The ground-state spin of Fe₇ as a sulfide-bridged trigonal prism with one end capped

All 7 sites are Fe³⁺ (s = 5/2). H = Σ J Sᵢ·Sⱼ over 12 bonds (model values, cm⁻¹):
J = 400 on 2–5, 3–6, 4–7
J = 300 on 1–2, 1–3, 1–4, 2–3, 2–4, 3–4, 5–6, 5–7, 6–7
Without diagonalizing, which total spin from 1/2 to 35/2 has the least energy E(S)? M is the total Sᶻ.

Bounds are rounded outwards (lower ones down, upper ones up). Differences and the percentage come from the printed bounds.

Lieb–Mattis fails on the loop 1–2–3–1, with its 3 antiferromagnetic bonds. A best collinear state turns 3, 4, 5 down and frustrates 1–2, 3–4, 6–7, for an energy −24375 + 2×5625 = −13125 and |M| = 5/2.

S(A) sums the spins on the sites A, and a ⊗ b → c gives the sizes of two spins and of their sum. In a coupled state Sᵢ acts as gᵢS(A) (projection theorem), with g = 1 at first. Joining A to B adds the energy K times the product S(A)·S(B), where K = Σ J gᵢgⱼ over the bonds between them:
  Align S(1,5) to 5: g = 1/2.
  Align S(3,7) to 5: g = 1/2.
  S(1,5) with S₂, 5 ⊗ 5/2 → 5/2: product (8.75 − 30 − 8.75)/2 = −15, K = 300×(1/2) + 400×(1/2) = 350, energy −5250; g scales by (30 − 15)/8.75 = 12/7 and −5/7.
  S(3,7) with S₄, 5 ⊗ 5/2 → 5/2: product (8.75 − 30 − 8.75)/2 = −15, K = 300×(1/2) + 400×(1/2) = 350, energy −5250; g scales by (30 − 15)/8.75 = 12/7 and −5/7.
  S(3,4,7) with S₆, 5/2 ⊗ 5/2 → 1: product (2 − 8.75 − 8.75)/2 = −7.75, K = 400×(6/7) + 300×(6/7) = 600, energy −4650; g scales by 1/2 and 1/2.
  S(1,2,5) with S(3,4,6,7), 5/2 ⊗ 1 → 3/2: product (3.75 − 8.75 − 2)/2 = −3.5, K = 2×300×(3/7)×(6/7) + 300×(−5/14)×(6/7) + 300×(−5/7)×(3/7) + 300×(−5/7)×(−5/14) + 300×(1/2)×(6/7) = 11850/49, energy −5925/7.
So min E ≤ −2×5250 − 4650 − 5925/7 = −111975/7, with S = 3/2. A matrix-product state certifies E(3/2) ≤ −16676. Any sector with a lower bound above that is out.

Split H − 1150M into solvable pieces, whose minima add up to a lower bound. M′ is a piece's own M:
  400 S₂·S₅ − 400M′ is least at 5/2 ⊗ 5/2 → 0: 400×(−8.75) − 400×0 = −3500; likewise S₃·S₆ and S₄·S₇
  150 S(5,6,7)² − 750M′ is least at spin 3/2: 150×3.75 − 750×(3/2) = −562.5
  150 S(1,2,3,4)² − 750M′ is least at spin 2: 150×6 − 750×2 = −600
The pieces' fields total 750 on 1; 750 + 400 = 1150 on 2…7. The field missing on single spins costs at most 400×(5/2) = 1000. Subtract the squares' s(s+1) terms, 9187.5. The sum is −3×3500 − 562.5 − 600 − 1000 − 9187.5 = −21850, so at M = S, E(S) ≥ −21850 + 1150S. That reaches −16676 at S ≈ 4.499, and excludes S ≥ 9/2.

A moment bound minimizes ⟨H⟩ requiring only ⟨O†O⟩ ≥ 0 for spin polynomials O of a given degree (at degree 3, scalars and vectors on connected sites), and that S² acts as S(S+1) in the moments used. Optimality adds two facts about a sector's lowest state: ⟨[H, Sᵢ·Sⱼ×Sₖ]⟩ = 0, and ⟨[O, [H, O]]⟩ ≥ 0 for O = Σ c Sᵢ·Sⱼ. Certified bounds on E(S) (costs are for S = 3/2), with a dash where one wasn't run:
S | multiplets | degree 1 (6 moments, <0.1 s) ≥ | degree 2 (56, <0.1 s) ≥ | + optimality (56, <0.1 s) ≥ | + degree 3 (286, 0.2 s) ≥ | trial ≤
1/2 | 1050 | −19332 | −17042 | −16965 | −16717 | −16604
3/2 | 1974 | −19335 | −17094 | −17012 | −16793 | −16676
5/2 | 2666 | −19032 | −16827 | −16747 | −16562 | −16537
7/2 | 3060 | −18437 | −16129 | – | – | –
9/2 | 3150 | −17553 | −15131 | – | – | –
The spins not listed are already excluded.

Degree 1 removes none; degree 2 removes S = 7/2; optimality removes none; degree 3 removes S = 5/2. E(3/2) is enclosed to 117 cm⁻¹ (0.70% of 16676). The bounds don't decide between S = 1/2 and 3/2. The trial energy for S = 1/2 is 72 cm⁻¹ above that for 3/2, and E(1/2) is enclosed to 113. The collinear 5/2 is ruled out.

Uncertified mean ⟨Sᶻᵢ⟩ at M = S = 3/2 in the last relaxation (trial state in brackets): 2.01 (1.99) on {1}, −0.44 (−0.42) on {2,3,4}, 0.27 (0.25) on {5,6,7}. Over all sites they add up to M, apart from rounding.